The Neumann gap of a polyomino of 21 squares

· · A · · · ·
· · B C · · ·
· · D · · · ·
· E F G H I J
K L M N O P ·
· Q R S T U ·

With ∂ψ/∂n = 0 on the boundary of these 21 unit squares, the continuum −∇² has λ₁ = 0. Bound λ₂. Where does the comparison with a graph lose?

Bounds are rounded outwards (lower ones down, upper ones up). Widths come from the printed bounds.

Let m be the mean of ψ on a square. Over adjacent pairs, Σ(m − m′)² ≤ ∫|∇ψ|², and the variance within the squares is at most ∫|∇ψ|²/π². Adding the variances between and within them gives 1/λ₂ ≤ 1/a + 1/π², where a is the gap of the squares' graph Laplacian.

Dropping EL, GN, HO, IP, QR, RS, ST and TU leaves a tree. Join every pair of squares by its path. By Cauchy–Schwarz, 21/a is at most the largest total length of the paths through one link.

link | smaller side | sizes | each side's summed distances to it | total length
FM | ABCDEFGHIJ | 10, 11 | 20, 21 | 10×11 + 11×20 + 10×21 = 540
MN | NOPSTU | 6, 15 | 9, 36 | 6×15 + 15×9 + 6×36 = 441
NO | OPTU | 4, 17 | 4, 52 | 4×17 + 17×4 + 4×52 = 344
FG | GHIJ | 4, 17 | 6, 42 | 4×17 + 17×6 + 4×42 = 338
DF | ABCD | 4, 17 | 5, 43 | 4×17 + 17×5 + 4×43 = 325
GH | HIJ | 3, 18 | 3, 59 | 3×18 + 18×3 + 3×59 = 285
BD | ABC | 3, 18 | 2, 60 | 3×18 + 18×2 + 3×60 = 270
LM | KLQ | 3, 18 | 2, 46 | 3×18 + 18×2 + 3×46 = 228
HI | IJ | 2, 19 | 1, 77 | 2×19 + 19×1 + 2×77 = 211
OP | PU | 2, 19 | 1, 70 | 2×19 + 19×1 + 2×70 = 197
IJ | J | 1, 20 | 0, 96 | 20 + 96 = 116
PU | U | 1, 20 | 0, 89 | 20 + 89 = 109
AB | A | 1, 20 | 0, 79 | 20 + 79 = 99
BC | C | 1, 20 | 0, 79 | 20 + 79 = 99
OT | T | 1, 20 | 0, 72 | 20 + 72 = 92
KL | K | 1, 20 | 0, 65 | 20 + 65 = 85
LQ | Q | 1, 20 | 0, 65 | 20 + 65 = 85
NS | S | 1, 20 | 0, 59 | 20 + 59 = 79
EF | E | 1, 20 | 0, 51 | 20 + 51 = 71
MR | R | 1, 20 | 0, 50 | 20 + 50 = 70

So a ≥ 7/180 and λ₂ ≥ 0.0387. The full Laplacian has the diagonal (1, 3, 1, 2, 2, 4, 3, 3, 3, 1, 1, 4, 4, 4, 4, 3, 2, 3, 3, 3, 2). With 0.128 taken off it, the pivots are 0.872, 1.73, 0.292, 0.143, 1.87, −3.65, 3.15, 2.55, 2.48, 0.469, 0.872, 2.26, 3.78, 3.30, 2.96, 1.53, 1.39, 1.71, 1.80, 1.62, 0.033. Only F's is negative, so a > 0.128 and λ₂ ≥ 0.126. From above, try a bilinear ψ with these corner values:

  ·   ·  23  23   ·   ·   ·   ·
  ·   ·  21  21  20   ·   ·   ·
  ·   ·  15  17  21   ·   ·   ·
  ·   2   5   4  −4  −8 −10 −11
  0   1   1  −1  −5  −8 −10 −11
  0  −1  −2  −3  −6  −8  −9   ·
  ·  −2  −2  −4  −6  −8  −9   ·

Summed from A to U, ∫|∇ψ|² = (24 + 160 + 52 + 804 + 60 + 136 + 286 + 76 + 24 + 6 + 10 + 40 + 52 + 88 + 40 + 16 + 4 + 16 + 40 + 24 + 6)/6 = 982/3, ∫ψ² = (17436 + 12400 + 14062 + 4182 + 210 + 250 + 220 + 1444 + 2928 + 3972 + 4 + 22 + 82 + 550 + 1660 + 2764 + 112 + 280 + 832 + 1776 + 2604)/36 = 33895/18 and ∫ψ = 9/4. Without its mean, ψ gives λ₂ ≤ 0.174. On triangles of diameter h, Crouzeix–Raviart elements with Liu's correction, and conforming linear ones, give these lower and upper bounds:

h | edges | lower | upper | width/upper | time
1 | 140 | 0.139 | 0.175 | 21% | 10 ms
1/2 | 532 | 0.148 | 0.163 | 9.2% | 20 ms
1/4 | 2072 | 0.1526 | 0.1582 | 3.5% | 50 ms
1/8 | 8176 | 0.1542 | 0.1565 | 1.5% | 0.4 s (also bounding λ₃ to λ₆)

Test each step on an accurate normalized trial state, of energy 0.1553 (uncertified). Its Σ(m − m′)² is 0.130, which is 84% of that energy. Its means carry 98.8% of the norm, and their Rayleigh quotient on the graph is 0.132, against a ≈ 0.129. The largest jumps in m are 0.20 at DF, 0.19 at BD, 0.091 at FG and 0.088 at GH.